Exactly solvable pieces for the SU(4) Heisenberg model on the J₁–J₂–J₃ square lattice, J = (1, 3/4, 1/2)

SU(4) spins, each with four colours, sit on the infinite J₁–J₂–J₃ square lattice. Its 2D cell has one site (A), and A(1,0) is A shifted by (1,0) cells. Each cell's six bonds form three symmetry classes:
class 1, J₁ = 1: A–A(1,0), A–A(0,1) (first neighbours, making a connected net)
class 2, J₂ = 3/4: A–A(1,1), A–A(1,−1) (second neighbours, making separate nets)
class 3, J₃ = 1/2: A–A(2,0), A–A(0,2) (third neighbours, making separate nets)
H = Σ J Pᵢⱼ counts each bond once, and Pᵢⱼ swaps two sites' colours. Bound the ground-state energy per site, e.

Decimal bounds are rounded outwards (lower ones down, upper ones up). Gaps and percentages come from the printed numbers.

Let pₖ be the mean of ⟨P⟩ over class k. The classes have 2, 2 and 2 bonds per site, so e = 2p₁ + (3/2)p₂ + p₃. An operator inequality on a small piece, averaged over its symmetry copies, constrains p₁, p₂ and p₃ in any state. Minimizing e under such constraints gives a lower bound. A piece's sites are numbered as listed. The sum C of all swaps within a set equals Σ (column − row) over the boxes of its Young diagram, which has at most four rows, and subsets' diagrams combine by the Littlewood–Richardson rule. Diagrams are given by row lengths, in the order of the C terms.

Single bonds allow −1 ≤ p₁, p₂, p₃ ≤ 1, so e ≥ −9/2, with the optimum p = (−1, −1, −1).

Stars.
(a) On the eight-arm star {A, A(1,0), A(−1,0), A(0,1), A(0,−1), A(2,0), A(−2,0), A(0,2), A(0,−2)}, P₁₂+P₁₃+P₁₄+P₁₅+P₁₆+P₁₇+P₁₈+P₁₉ = C(1…9) − C(2…9) has minimum −3, at [3,3,2,1] [3,3,2] (C = −3, 0), [4,2,2,1] [4,2,2] (C = −1, 2), [4,3,1,1] [4,3,1] (C = 1, 4) and others, and next −2. Its bonds 1–2, 1–3, 1–4, 1–5 (class 1) and 1–6, 1–7, 1–8, 1–9 (class 3) give 4p₁ + 4p₃ ≥ −3, which the last optimum's −8 violates.
(b) The eight-arm star {A, A(1,0), A(−1,0), A(0,1), A(0,−1), A(1,1), A(1,−1), A(−1,1), A(−1,−1)} has the levels of (a). Its bonds 1–2, 1–3, 1–4, 1–5 (class 1) and 1–6, 1–7, 1–8, 1–9 (class 2) give 4p₁ + 4p₂ ≥ −3, which the last optimum's −8 violates.
(c) On the twelve-arm star {A, A(1,0), A(−1,0), A(0,1), A(0,−1), A(2,0), A(−2,0), A(1,1), A(1,−1), A(−1,1), A(−1,−1), A(0,2), A(0,−2)}, P₁₂+P₁₃+P₁₄+P₁₅+P₁₆+P₁₇+P₁₈+P₁₉+P₁,₁₀+P₁,₁₁+P₁,₁₂+P₁,₁₃ = C(1…13) − C(2…13) has minimum −3, at [4³,1] [4³] (C = 3, 6), [5,4,3,1] [5,4,3] (C = 6, 9), [5,5,2,1] [5,5,2] (C = 9, 12) and others, and next −2. Its four class-1, four class-2 and four class-3 bonds give 4p₁ + 4p₂ + 4p₃ ≥ −3, which the last optimum's −12 violates.
By (a), (b) and (c), e = (1/8)(4p₁ + 4p₃) + (1/4)(4p₁ + 4p₂) + (1/8)(4p₁ + 4p₂ + 4p₃) ≥ −3/8 − 3/4 − 3/8 = −3/2, now at p = (−3/4, 0, 0).

Simplices gain nothing, as p = (−3/4, 0, 0) still satisfies all 5 inequalities kept for these pieces, which aren't listed here.

Complete multipartite pieces.
(d) On the complete multipartite graph of 1 + 1 + 6 sites {A, A(1,0), A(−1,0), A(0,1), A(0,−1), A(2,0), A(1,1), A(1,−1)}, the sum of the 13 swaps = C(1…8) − C(3…8) has minimum −5, at [2⁴] [2³] (C = −8, −3), [3,3,1,1] [3,3] (C = −2, 3), [4,2,1,1] [4,2] (C = 0, 5) and others, and next −4. Its seven class-1, four class-2 and two class-3 bonds give 7p₁ + 4p₂ + 2p₃ ≥ −5, which the last optimum's −21/4 violates.
By (b), (c) and (d), e = (1/24)(4p₁ + 4p₂) + (1/6)(4p₁ + 4p₂ + 4p₃) + (1/6)(7p₁ + 4p₂ + 2p₃) ≥ −1/8 − 1/2 − 5/6 = −35/24, now at p = (−2/3, −1/12, 0).

Pieces with weighted inner bonds.
(e) On the 5-site simplex {A, A(1,0), A(−1,0), A(0,1), A(0,−1)}, 4(P₁₂+P₁₃+P₁₄+P₁₅) − (P₂₃+P₂₄+P₂₅+P₃₄+P₃₅+P₄₅) = 4C(1…5) − 5C(2…5) has minimum −10, at [2,1³] [2,1,1] (C = −5, −2), [3,1,1] [3,1] (C = 0, 2) and [4,1] [4] (C = 5, 6), and next −8. Its bonds 1–2, 1–3, 1–4, 1–5 (class 1), 2–4, 2–5, 3–4, 3–5 (class 2) and 2–3, 4–5 (class 3), counted with their weights, give 16p₁ − 4p₂ − 2p₃ ≥ −10, which the last optimum's −31/3 violates.
By (b), (c) and (e), e = (11/80)(4p₁ + 4p₂) + (21/80)(4p₁ + 4p₂ + 4p₃) + (1/40)(16p₁ − 4p₂ − 2p₃) ≥ −33/80 − 63/80 − 1/4 = −29/20, now at p = (−13/20, −1/10, 0).

Trial states give upper bounds.
A group of n sites, antisymmetrized in n colours, has P = −1 inside. Between groups of n and m sites with s colours in common, ⟨P⟩ = s/(nm).
Colour {A, A(1,0), A(1,1)} with 1,2,3, {A(0,1), A(0,2), A(1,2)} with 1,3,4, {A(0,3), A(1,3), A(1,4)} with 2,3,4 and {A(0,4), A(0,5), A(1,5)} with 1,2,4, and repeat by (2,3) and (2,−3). Then p₁ = (8 × (−1) + 16 × 2/9)/24 = −5/27, p₂ = (4 × (−1) + 20 × 2/9)/24 = 1/54 and p₃ = 2/9, so e ≤ −13/108 < −0.1203.
Colour {A, A(−1,0), A(0,−1), A(−1,−1)} with 1,2,3,4, and repeat by (2,0) and (0,2). Then p₁ = (4 × (−1) + 4 × 1/4)/8 = −3/8, p₂ = (2 × (−1) + 6 × 1/4)/8 = −1/16 and p₃ = 1/4, so e ≤ −19/32 = −0.59375.
Random colours have e = 9/8, and the second state gains 55/32 on that.

Each row keeps the pieces above it, except in the last column. Gaps run from the exact fractions above to the −19/32 of the second state, relative to that gain.
pieces added | inequalities kept for these pieces (the strongest for each left side) | e ≥ | gap | e ≥ from these and single bonds
single bonds | 6 | −4.5000 | 227% | −4.5000
stars | 22 | −1.5000 | 53% | −1.5000
simplices | 5 | −1.5000 | 53% | −2.6250
complete multipartite pieces | 21 | −1.4584 | 50% | −1.7632
pieces with weighted inner bonds | 416 | −1.4500 | 50% | −1.8667
The last column also rests on:
  4p₁ + 4p₂ + 2p₃ ≥ −5, from equal weights on the 5-site simplex {A, A(1,0), A(−1,0), A(0,1), A(0,−1)}
  4p₁ + 5p₂ + 4p₃ ≥ −5, from equal weights on the complete multipartite graph of 1 + 1 + 6 sites {A, A(1,1), A(1,0), A(0,1), A(2,0), A(1,−1), A(−1,1), A(0,2)}
  9p₁ + 4p₂ + 2p₃ ≥ −7, from weights 1 (1–2, 1–3, 1–4, 1–5, 1–6, 1–7, 1–8, 2–3, 2–4, 2–5, 2–6, 2–7, 2–8, 5–6, 7–8) on the 8-site piece {A, A(1,0), A(−1,0), A(2,0), A(0,1), A(1,1), A(0,−1), A(1,−1)}
  8p₁ + 4p₂ + 8p₃ ≥ −8, from weights 2 (1–2, 1–3, 1–4, 1–5, 1–6, 1–7, 1–8, 1–9) and 1 (6–8, 6–9, 7–8, 7–9) on the 9-site piece {A, A(2,0), A(−2,0), A(0,2), A(0,−2), A(1,0), A(−1,0), A(0,1), A(0,−1)}
  8p₁ + 12p₂ ≥ −8, from weights 2 (1–2, 1–3, 1–4, 1–5, 1–6, 1–7, 1–8, 1–9) and 1 (6–8, 6–9, 7–8, 7–9) on the 9-site piece {A, A(1,1), A(1,−1), A(−1,1), A(−1,−1), A(1,0), A(−1,0), A(0,1), A(0,−1)}
  for simplices, e = (1/2)p₁ + (1/4)p₃ + (3/8)(4p₁ + 4p₂ + 2p₃) ≥ −1/2 − 1/4 − 15/8 = −21/8
  for complete multipartite pieces, e = (1/19)p₃ + (4/19)(7p₁ + 4p₂ + 2p₃) + (5/38)(4p₁ + 5p₂ + 4p₃) ≥ −1/19 − 20/19 − 25/38 = −67/38
  for pieces with weighted inner bonds, e = (1/15)(9p₁ + 4p₂ + 2p₃) + (13/120)(8p₁ + 4p₂ + 8p₃) + (1/15)(8p₁ + 12p₂) ≥ −7/15 − 13/15 − 8/15 = −28/15
Of the inequalities kept in all rows together, 454 aren't printed above, as no bound in the table needs them.

So −1.4500 ≤ e ≤ −0.5937. The second state leaves slack 5/4 in (b), 9/4 in (c) and 15/4 in (e). Multiplied by 11/80, 21/80 and 1/40, that is 20%, 69% and 11% of the gap of 137/160. With e ≤ −19/32, single bonds and the lettered inequalities force −0.650 ≤ p₁ ≤ 0.657; p₂ ≤ 0.462; −0.907 ≤ p₃ ≤ 0.816.

Varying J₂ alone also uses:
  4p₂ + 4p₃ ≥ −3, from equal weights on the eight-arm star {A, A(2,0), A(−2,0), A(1,1), A(1,−1), A(−1,1), A(−1,−1), A(0,2), A(0,−2)}
  8p₁ + 12p₂ ≥ −8, as above
The bound is then a broken line:
J₂ | optimal p | e ≥
0 to 4/9 | (−23/36, 0, −1/9) | −25/18
4/9 to 1 | (−13/20, −1/10, 0) | −13/10 − (1/5)J₂
1 to 5/4 | (−1/4, −1/2, 0) | −1/2 − J₂
5/4 to 2 | (0, −2/3, −1/12) | −1/12 − (4/3)J₂